The best order of 7 unequal ions on a ring

7 classical particles move on a circle of radius 1: 4 of kind A (charge q = 2), 1 of kind B (charge q = 3) and 2 of kind C (charge q = 4). A pair at chord distance r adds qq′/r. Find the order in the ground state, and enclose its energy E₀.

Bounds, including the cost of other orders, are rounded outwards (lower ones down, upper ones up), and the closest rival's energy down and its slack up. Percentages come from the printed bounds.

Clusters first. Each pair is best off diametrically opposite, which gives AA 6 × 2, AB 4 × 3, AC 8 × 4, BC 2 × 6, CC 1 × 8. So E₀ ≥ 76. The sum of a triple's three such pair energies has the minimum (certified as below) AAA 6.928 (×4), AAB 9.206 (×6), AAC 11.437 (×12), ABC 14.893 (×8), ACC 18.276 (×4), BCC 23.051 (×1). Each pair lies in 5 triples, and dividing the total by 5 gives E₀ ≥ 87.09. The 35 clusters of 4, divided by 10, give 95.83. The 21 clusters of 5, divided by 10, give 103.13.

In a fixed cyclic order a pair's angle θ stays between 0 and 2π, and with r = 2 sin(θ/2) its energy has a second derivative of at least (1/8)qq′. Under shifts δ with Σqδ = 0, the pairs' Taylor terms ½ × (1/8)qq′(δ − δ′)² add up to (19/16)Σqδ², as Σq = 19. So trial angles with net torques G (per radian) bound their whole order by E ≥ E_trial − Σ (4/19)G²/q. Take AACABAC at 0, 42.7, 97.3, 152.2, 201.4, 250.6, 305.4 degrees. For each later particle, a row gives the distance, the pair energy and the torque on that particle, each calculated from the angles.
A₁ | 0.728, 5.49354, 7.027 | 1.501, 5.32845, 2.345 | 1.941, 2.06033, 0.255 | 1.965, 3.05308, −0.288 | 1.632, 2.45057, −0.868 | 0.917, 8.72126, −8.449
A₂ | 0.917, 8.72126, 8.449 | 1.633, 2.44905, 0.865 | 1.966, 3.05258, 0.287 | 1.941, 2.06078, −0.256 | 1.501, 5.32845, −2.345
C₃ | 0.922, 8.67727, 8.352 | 1.577, 7.60892, 2.967 | 1.946, 4.11109, 0.488 | 1.94, 8.24671, −1.032
A₄ | 0.833, 7.20667, 7.87 | 1.514, 2.64203, 1.14 | 1.946, 4.11194, 0.49
B₅ | 0.833, 7.20667, 7.87 | 1.576, 7.61411, 2.974
A₆ | 0.92, 8.69188, 8.384
particle | G | slack
A₁ | −0.022 | 5.09×10⁻⁵
A₂ | 0.027 | 7.67×10⁻⁵
C₃ | 0.019 | 1.90×10⁻⁵
A₄ | −0.028 | 8.25×10⁻⁵
B₅ | −0.008 | 4.49×10⁻⁶
A₆ | −0.01 | 1.05×10⁻⁵
C₇ | 0.022 | 2.55×10⁻⁵
The rows' pair energies sum to 27.10723 + 21.61212 + 28.64399 + 13.96064 + 14.82078 + 8.69188. The minimum for AACABAC is therefore in [114.83637, 114.83665].

trial for AACABAC | lower | upper | gap/E₀
equal spacing | 111.0 | 115.3 | 3.7%
equilibrium rounded to 5° | 113.8 | 115.0 | 1.0%
equilibrium rounded to 1° | 114.772 | 114.843 | 0.062%
equilibrium rounded to 0.1° | 114.83637 | 114.83665 | 0.00024%
Measured from the final upper bound, the cluster bounds leave 34%, 24%, 17% and 10%.

The closest rival, AABACAC, taken at 0, 42.4, 90.9, 139.9, 194.8, 250.2, 305.5, has the torques 0.012, −0.027, −0.039, 0.037, 0.022, −0.018, 0.013, so it can't go below its energy less its slack, 114.8549 − 0.0005 = 114.8544. Certifying all 9 orders (up to rotation and reflection) at their equilibria, in interval arithmetic, took 0.02 s.
rank | order | spacings, each to the nearest degree | E, at least
1 | AACABAC | 43, 55, 55, 49, 49, 55, 55 | 114.83660
2 | AABACAC | 42, 49, 49, 55, 55, 55, 54 | 114.8548
3 | AABCAAC | 42, 49, 62, 55, 43, 55, 54 | 114.8922
4 | AAACABC | 42, 42, 54, 55, 50, 62, 55 | 114.9066
5 | AAABCAC | 42, 42, 49, 62, 56, 55, 54 | 114.9260
6 | AABAACC | 42, 48, 48, 42, 55, 69, 55 | 114.975
7 | AAABACC | 42, 42, 48, 49, 55, 69, 55 | 114.990
8 | AAAACBC | 42, 41, 42, 54, 63, 63, 54 | 115.002
9 | AAAABCC | 42, 41, 42, 49, 63, 69, 55 | 115.071
The first equilibrium's energy is at most 114.83661. So 114.83660 ≤ E₀ ≤ 114.83661, and the ground state is AACABAC. Any inequivalent order costs at least 0.018 more, about 0.016% of E₀.